Local energies of the spin-(3/2, 1) XYZ chain

Each cell n ∈ ℤ has spins aₙ and bₙ of lengths 3/2 and 1 (ħ = 1), and

H = Σₙ [−aˣₙbˣₙ − bˣₙaˣₙ₊₁ − 0.25 (aʸₙbʸₙ + bʸₙaʸₙ₊₁) − 1.5 (aᶻₙbᶻₙ + bᶻₙaᶻₙ₊₁)].

Bound the ground-state energy per cell, e, by Barta's inequality with Jastrow functions.

Bounds are rounded outwards (lower ones down, upper ones and ⟨H⟩ up). Gaps come from the printed bounds.

No off-diagonal element in the z basis is positive. The ground state is then nonnegative, so for any ψ > 0, e is an average of the local energy Hψ/ψ per cell over configurations, and at least its minimum. For spins of length s and z component m, put ψ = φ Π √binomial(2s, s + m). A step from m to m ± 1 then contributes s ∓ m in place of a square root. A pattern lists the sites in the order a₁, b₁, a₂, … and repeats. In patterns, +, 0 and − are m = 1, 0 and −1. Single and double arrows are m = ±½ and ±3/2.

For φ = 1 the local energy is −6.75 on ⇑+, −3 on ⇑0, 0.75 on ⇑− and −4.25 on ↑+, and a search of all patterns finds nothing lower than −6.75.

For φ = Πₙ u^((aᶻₙ)²) v^((bᶻₙ)²), lowering aᶻₙ and lowering bᶻₙ multiplies φ by u^(−2aᶻₙ + 1) v^(−2bᶻₙ + 1); lowering aᶻₙ and raising bᶻₙ, by u^(−2aᶻₙ + 1) v^(2bᶻₙ + 1); lowering bᶻₙ and lowering aᶻₙ₊₁, by u^(−2aᶻₙ₊₁ + 1) v^(−2bᶻₙ + 1); lowering bᶻₙ and raising aᶻₙ₊₁, by u^(2aᶻₙ₊₁ + 1) v^(−2bᶻₙ + 1) (with the values before the move).

pattern | local energy | at u = 3/2, v = 5/4
⇑+ | −4.5 − 2.25u⁻²v⁻¹ | −5.3000
⇑0 | −3u⁻²v | −1.6667
⇑− | 4.5 − 3.75u⁻²v⁻¹ | 3.1667
↑+ | −1.5 − 1.5v⁻¹ − 1.25u²v⁻¹ | −4.9500
↑0 | −2v − u²v | −5.3125

Each piece of the local energy depends on at most two consecutive spins, so a configuration is a path through overlapping words, and the lowest is a cycle. The table shows a few, including the lowest from a search of them all, the pattern ↑0, so e ≥ −5.3125.

For φ = Πₙ u^((aᶻₙ)²) v^(2 (aᶻₙbᶻₙ + bᶻₙaᶻₙ₊₁)) w^((bᶻₙ)²), lowering aᶻₙ and lowering bᶻₙ multiplies φ by u^(−2aᶻₙ + 1) v^(−2bᶻₙ₋₁ − 2aᶻₙ − 2bᶻₙ − 2aᶻₙ₊₁ + 2) w^(−2bᶻₙ + 1); lowering aᶻₙ and raising bᶻₙ, by u^(−2aᶻₙ + 1) v^(−2bᶻₙ₋₁ + 2aᶻₙ − 2bᶻₙ + 2aᶻₙ₊₁ − 2) w^(2bᶻₙ + 1); lowering bᶻₙ and lowering aᶻₙ₊₁, by u^(−2aᶻₙ₊₁ + 1) v^(−2aᶻₙ − 2bᶻₙ − 2aᶻₙ₊₁ − 2bᶻₙ₊₁ + 2) w^(−2bᶻₙ + 1); lowering bᶻₙ and raising aᶻₙ₊₁, by u^(2aᶻₙ₊₁ + 1) v^(−2aᶻₙ + 2bᶻₙ − 2aᶻₙ₊₁ + 2bᶻₙ₊₁ − 2) w^(−2bᶻₙ + 1).

pattern | local energy | at u = 7/5, v = 6/5, w = 8/7
⇑+ | −4.5 − 2.25u⁻²v⁻⁸w⁻¹ | −4.73361
⇑0 | −1.125u⁻²v⁻⁴w − 1.875u⁻²v⁴w | −2.5834
⇑− | 4.5 − 3.75u⁻²v⁸w⁻¹ | −2.6984
↑+ | −1.5 − 1.5v⁻⁴w⁻¹ − 1.25u²w⁻¹ | −4.2767
↑0 | −2w − 0.625u²v⁻⁴w − 0.375u²v⁴w | −4.7027
↑− | 1.5 − 2.5v⁴w⁻¹ − 0.75u²w⁻¹ | −4.3223
↓+⇓+ | 3 − 1.875u⁻²v⁶w⁻¹ − 1.25v⁶w⁻¹ − 0.375u²v²w⁻¹ | −3.6914

With words of four spins, the search finds no cycle below the pattern ⇑+, so e ≥ −4.7337.

A matrix-product state of bond dimension 16 gives e ≤ −4.5814. Each row below optimizes one factor for every product of z components of its type and of even degree. Distances count places in the order above. The factors printed above were simplified, so a row of the same type can do better. A gap is the distance to −4.5814 as a fraction of |e| ≈ 4.5814.

products | factors | e ≥ | gap | some lowest patterns | ⟨H⟩ in ψ | time
one site | 2 | −5.280 | 15% | ⇑+, ↑+, ↑0 | −2.283 | 0.02 s
pairs, distance ≤ 1 | 4 | −4.703 | 2.7% | ⇑+, ↑0, ↓+ | −3.721 | 0.03 s
pairs, distance ≤ 2 | 6 | −4.616 | 0.76% | ⇑+, ⇓−, ⇑0↑+ | −4.148 | 0.06 s
pairs, distance ≤ 3 | 8 | −4.611 | 0.65% | ⇑+, ⇓−, ⇑+⇓+⇓+ | not computed | 0.5 s
degree ≤ 4, distance ≤ 1 | 8 | −4.658 | 1.7% | ⇑+, ⇑−, ↑0 | −3.813 | 0.08 s
degree ≤ 4, distance ≤ 2 | 20 | −4.601 | 0.43% | ⇑+, ⇓−, ⇑+↑0 | −4.273 | 0.6 s

So local energies and that state give −4.601 ≤ e ≤ −4.5814. The lower bound comes from the optimized factors of the row “degree ≤ 4, distance ≤ 2”, by a separate certificate that is not printed. For comparison, locally translation-invariant density matrices on four spins give e ≥ −4.5900 (0.1 s), a gap of 0.0086, which is 2.3 times narrower than the 0.0196 of local energies. Altogether, with those density matrices, −4.5900 ≤ e ≤ −4.5814.